Bounds on the magnetization curve of the spin-3/2 Heisenberg antiferromagnet on the rhombus-decorated diamond lattice

Spins 3/2 sit on the infinite diamond lattice with every bond replaced by two paths of two bonds. Its 3D cell has ten sites (A1, A2, B1 to B8), and B7(0,0,−1) is B7 shifted by (0,0,−1) cells. Each cell's 16 bonds are equivalent, with J = 1: A1–B1, A1–B2, A1–B3, A1–B4, A1–B5, A1–B6, A1–B7(0,0,−1), A1–B8(0,1,0), A2–B1, A2–B2, A2–B3(0,−1,0), A2–B4(0,0,1), A2–B5(−1,0,0), A2–B6(−1,0,0), A2–B7, A2–B8.
H = Σ J Sᵢ·Sⱼ − h Σ Sᶻᵢ counts each bond once, with ħ = 1. Bound the ground-state energy per site e at every h ≥ 0, and the field h* at which all spins become polarized.

Decimal bounds and ranges are rounded outwards (lower ends down, upper ends up). Gaps come from the rounded bounds.

Let c be the mean of ⟨S·S⟩ over the bonds, and m that of ⟨Sᶻ⟩, which by site letter is m = (1/5)m(A) + (4/5)m(B). Then e = (8/5)c − hm. A piece with total spin T has Tᶻ ≤ T, so any rising line under its levels, plotted against T, is an operator inequality in Tᶻ. Averaged over the piece's symmetry copies, it holds for these means in any state. S₁, S₂, … are a piece's spins as listed, and a sum of spins shares its letter with its quantum number.

The bond A1–B1 has levels −15/4, −11/4, −3/4, 9/4 at T = 0, 1, 2, 3, so c ≥ max[−15/4, m(A) + m(B) − 15/4, 2m(A) + 2m(B) − 19/4, 3m(A) + 3m(B) − 27/4].
(a) On the eight-arm star {A1, B1, B2, B3, B4, B5, B6, B7(0,0,−1), B8(0,1,0)}, K = S₂+…+S₉ and T = S₁+K give S₁·K = (1/2)T(T+1) − (1/2)K(K+1) − 15/8. Its lowest level for each T is −9/2, −6, −15/2, −9, −21/2, −12, −27/2, −15, −33/2, −18, −39/2, −8, 9/2, 18 at T = 1/2, 3/2, 5/2, 7/2, 9/2, 11/2, 13/2, 15/2, 17/2, 19/2, 21/2, 23/2, 25/2, 27/2, and Tᶻ averages to m(A) + 8m(B). So
  8c ≥ max[−39/2, (23/2)m(A) + 92m(B) − 561/4, (25/2)m(A) + 100m(B) − 607/4, (27/2)m(A) + 108m(B) − 657/4].
(b) On the square {A1, A2, B1, B2} (opposite corners first), K = S₁+S₂, L = S₃+S₄ and T = K+L give K·L = (1/2)T(T+1) − (1/2)L(L+1) − (1/2)K(K+1). Its lowest level for each T is −12, −11, −9, −6, −2, 3, 9 at T = 0, 1, 2, 3, 4, 5, 6, and Tᶻ averages to 2m(A) + 2m(B). So
  4c ≥ max[−12, 2m(A) + 2m(B) − 12, 4m(A) + 4m(B) − 13, 6m(A) + 6m(B) − 15, 8m(A) + 8m(B) − 18, 10m(A) + 10m(B) − 22, 12m(A) + 12m(B) − 27].

Minimizing e under these, with c ≤ 9/4, |m(A)| ≤ 3/2 and |m(B)| ≤ 3/2, gives a broken line:
h | optimal c | optimal m(A), m(B) | e ≥
0 to 46/5 | −39/16 | −4/7, 155/112 | −39/10 − (139/140)h
46/5 to 483/41 | −9/4 | −121/322, 443/322 | −18/5 − (1651/1610)h
483/41 to 644/47 | −3/2 | 39/322, 222/161 | −12/5 − (363/322)h
644/47 to 100/7 | −1 | 5/14, 39/28 | −8/5 − (83/70)h
100/7 to 175/11 | −1/2 | 209/350, 491/350 | −4/5 − (2173/1750)h
175/11 to 315/19 | 9/16 | 69/70, 403/280 | 9/10 − (236/175)h
315/19 to 18 | 3/4 | 19/18, 13/9 | 6/5 − (41/30)h
above 18 | 9/4 | 3/2, 3/2 | 18/5 − (3/2)h
As e is concave in h, and its slope is at least −3/2, only the corners need proof, each by a positive combination of the inequalities. For example:
  h = 0: e = (8/5)c ≥ −39/10
  h = 100/7: e = (12/245)(16c − 25m(A) − 200m(B)) + (40/49)(c − 2m(A) − 2m(B)) ≥ −3642/245 − 180/49 = −4542/245
  h = 18: e = (24/35)(c − 3m(A) − 3m(B)) + (2/35)(16c − 27m(A) − 216m(B)) ≥ −162/35 − 657/35 = −117/5

Trial states give upper bounds. In the cone state the spins have azimuth 0° at A1, 0° at A2, 180° at B1, 180° at B2, 180° at B3, 180° at B4, 180° at B5, 180° at B6, 180° at B7, 180° at B8 in every cell, and one polar angle θ. So e ≤ −(18/5) sin²θ + (18/5) cos²θ − (3/2)h cos θ, which is least at cos θ = (5/48)h, up to 1.
State 1 has A1 and A2 down and the rest up: c = −9/4 and m = 9/10, so e ≤ −18/5 − (9/10)h.
State 2 has all spins up: c = 9/4 and m = 3/2, so e ≤ 18/5 − (3/2)h.

The pieces are added one at a time below. Gaps are relative to 3.600, the size of the trial energy at h = 0. The last column is what the inequalities allow once e is at most the trial energy, before that is rounded.
h | e ≥ from bonds | with (a) | with (b) | e ≤ | gap | m over its saturated value
0 | −6.000 | −3.900 | −3.900 | −3.600 (state 1) | 8.3% | ≤ 0.69
5 | −10.500 | −9.061 | −8.865 | −8.100 (state 1) | 21% | 0.56 to 0.75
10 | −15.400 | −14.222 | −13.855 | −12.600 (state 1) | 35% | 0.58 to 0.90
15 | −20.900 | −19.620 | −19.426 | −18.900 (state 2) | 15% | 0.67 to 1.00

Above h = 18 the lower bound equals the polarized state's energy, so h* ≤ 18. The cone is lower than that state up to h = 48/5. Small tilts εu, with u = 4, 4, −1, −1, −1, −1, −1, −1, −1, −1 on A1, A2, B1, B2, B3, B4, B5, B6, B7, B8, do better. As Σ(uᵢ − uⱼ)² is 400, they change a cell's energy by ε²/2 times hΣSᵢuᵢ² − ΣJSᵢSⱼ(uᵢ − uⱼ)² = 60h − 900, which is negative for h < 15. So 15.000 ≤ h* ≤ 18.000.